Is there a complete gap above band 1 of a rectangular lattice with plane group p2mm?

An atom in the infinite continuum has H = −∇² + V with

V = 0.8 cos x − 0.4 cos y − 0.6 cos 2x cos y.

The coordinates are the phases bᵢ·r of the cell's reciprocal basis, so ∇² = ∂x² + 1.5∂y², with energies in units of ħ²b₁²/2m. Reciprocal vectors G = (h, j) have integer entries, and |G|² = h² + 1.5j². Bound Δ = min E₂(k) − max E₁(k), over the whole Brillouin zone of the primitive cell.

Bounds are rounded outwards (lower ones down, upper ones up), and squared distances are rounded up. Percentages and bounds on Δ come from the printed numbers, unless marked “before rounding” or “by slope”.

Term by term, V ≥ v = −(0.8×1 + 0.4×1 + 0.6×1) = −1.8. Treated as separate oscillators (uncertified), the wells give Δ ≈ 0.59.

well at (in units of π) | per primitive cell | V | curvatures κ | quanta √(2κ) | lowest level
(1, 0) | 1 | −1.80 | 1.50, 3.20 | 1.73, 2.53 | 0.33
(0.61, 1) | 2 | −0.33 | 0.100, 2.13 | 0.447, 2.06 | 0.92
(0, 0) | 1 | −0.20 | 1.50, 1.60 | 1.73, 1.79 | 1.56

Symmetry and time reversal leave 1/4 of the zone, a quadrilateral with corners Γ = (0, 0), X = (1/2, 0), Y = (0, 1/2) and S = (1/2, 1/2), where |k|² ≤ 5/8. Plane waves up to a cutoff give upper bounds. On the rest H(k) ≥ d(G) = (|G| − |k|max)² − 1.8. If every d exceeds 1, subtracting Σ V|G⟩⟨G|V/(d − 1) over them (Schur) gives a lower matrix, whose levels below 1 are lower bounds at every k. Where a coarse search puts the edges, the two matrices give:

G² up to | waves | least d | E₁ at S | E₂ at Y
4 | 11 | (√5.5 − 0.791)² − 1.8 ≈ 0.6 | ≤ −0.078, no lower bound | ≤ 0.335, no lower bound
9 | 23 | (√10 − 0.791)² − 1.8 ≈ 3.8 | [−0.141, −0.124] | [0.3119, 0.3216]
17.5 | 51 | (√22 − 0.791)² − 1.8 ≈ 13.4 | [−0.131329, −0.131280] | [0.317702, 0.317708]

With 51 waves, the symmetry points and corners show that Δ ≤ 0.318 + 0.132 = 0.45:

k | levels for V = 0 | E₁ | E₂
Γ | 0, 1 (×2) | [−0.355, −0.354] | [0.938, 0.939]
X | 1/4 (×2) | [−0.314, −0.313] | [0.512, 0.513]
Y | 3/8 (×2) | [−0.168, −0.167] | [0.317, 0.318]
S | 5/8 (×4) | [−0.132, −0.131] | [0.370, 0.371]

In between, use that H(k) − |k|² is affine in k. Cut the domain into six cells and freeze the lowest state of each centre. Its energy is at least E₁ and convex in k, so the corners prove E₁ ≤ −0.046:

corners | top Ritz value there
Γ, Y, (1/4, 1/4) | −0.318, −0.048, −0.242
Γ, X, (1/4, 1/4) | −0.301, −0.238, −0.251
(1/4, 1/4), Y, (1/4, 1/2) | −0.197, −0.119, −0.116
(1/4, 1/4), (1/4, 1/2), S | −0.193, −0.115, −0.068
(1/4, 1/4), X, (1/2, 1/4) | −0.225, −0.293, −0.228
(1/4, 1/4), (1/2, 1/4), S | −0.219, −0.223, −0.046

For E₂, cut the domain afresh, and in each cell add to the lower matrix a large multiple of the projector on the centre's lowest state. That has rank one, so the least eigenvalue μ is still at most E₂. For any point c, μ − |k − c|² is concave in k, so its least value at the corners bounds the whole cell. With rounded entries this gives E₂ ≥ 0.244:

corners | μ there | c | squared distance to c | least difference
Γ, (0, 1/4), (1/4, 1/4) | 0.933, 0.609, 0.625 | (0.09, 0.25) | 0.102, 0.009, 0.026 | 0.599
Γ, X, (1/4, 1/4) | 0.893, 0.445, 0.624 | X | 0.250, 0, 0.157 | 0.445
(0, 1/4), Y, (1/8, 3/8) | 0.587, 0.266, 0.411 | Y | 0.094, 0, 0.040 | 0.266
(0, 1/4), (1/8, 3/8), (1/4, 1/4) | 0.611, 0.401, 0.633 | (1/8, 3/8) | 0.040, 0, 0.040 | 0.401
(1/4, 1/4), Y, S | 0.575, 0.290, 0.341 | (0.2, 0.5) | 0.097, 0.040, 0.090 | 0.250
(1/4, 1/4), X, S | 0.631, 0.503, 0.257 | (0.5, 0.41) | 0.101, 0.253, 0.013 | 0.244

Conversely, E₁ ≥ −0.131329 at S and E₂ ≤ 0.317708 at Y, so Δ ≤ 0.449037. The slack is the distance to that, as a share of its size. Now bisect the worst cell repeatedly, each half keeping its parent's bound if that is better. Here the corner values and distances aren't rounded. For comparison, the last column uses only that √(E + 1.8) has slope at most 1 in k, with at least as many cells.

cells | max E₁ ≤ | min E₂ ≥ | Δ ≥ | slack | time | Δ ≥, by slope
2 + 2 | 0.061 | 0.201 | 0.140 | 69% | 9 ms | −1.738
6 + 6 | −0.046 | 0.246 | 0.292 | 35% | 42 ms | −0.863
24 + 24 | −0.1267 | 0.3153 | 0.4420 | 1.6% | 0.2 s | −0.081
100 + 100 | −0.131280 | 0.317702 | 0.448982 | 0.012% | 0.9 s | 0.264

So 0.448982 ≤ Δ ≤ 0.449037, and the gap is complete. Before rounding, the cutoff's uncertainty in the two levels behind the upper bound makes up nearly all of this interval. Discarding the cells whose bounds rule them out puts the maximum within 0.026 of S and the minimum within 0.0051 of Y, up to symmetry, so the gap is indirect. The oscillator estimate is about 1.3 times the gap.

The same proof at other depths gives:

V scaled by | max E₁ | min E₂ | Δ
0.25 | [0.464, 0.465] | [0.340, 0.341] | [−0.125, −0.123]
0.5 | [0.283, 0.284] | [0.397, 0.399] | [0.113, 0.116]
0.75 | [0.084, 0.086] | [0.367, 0.368] | [0.281, 0.284]
1 | [−0.131329, −0.131280] | [0.317702, 0.317708] | [0.448982, 0.449037]

The gap opens between 0.25 and 0.5 times this depth.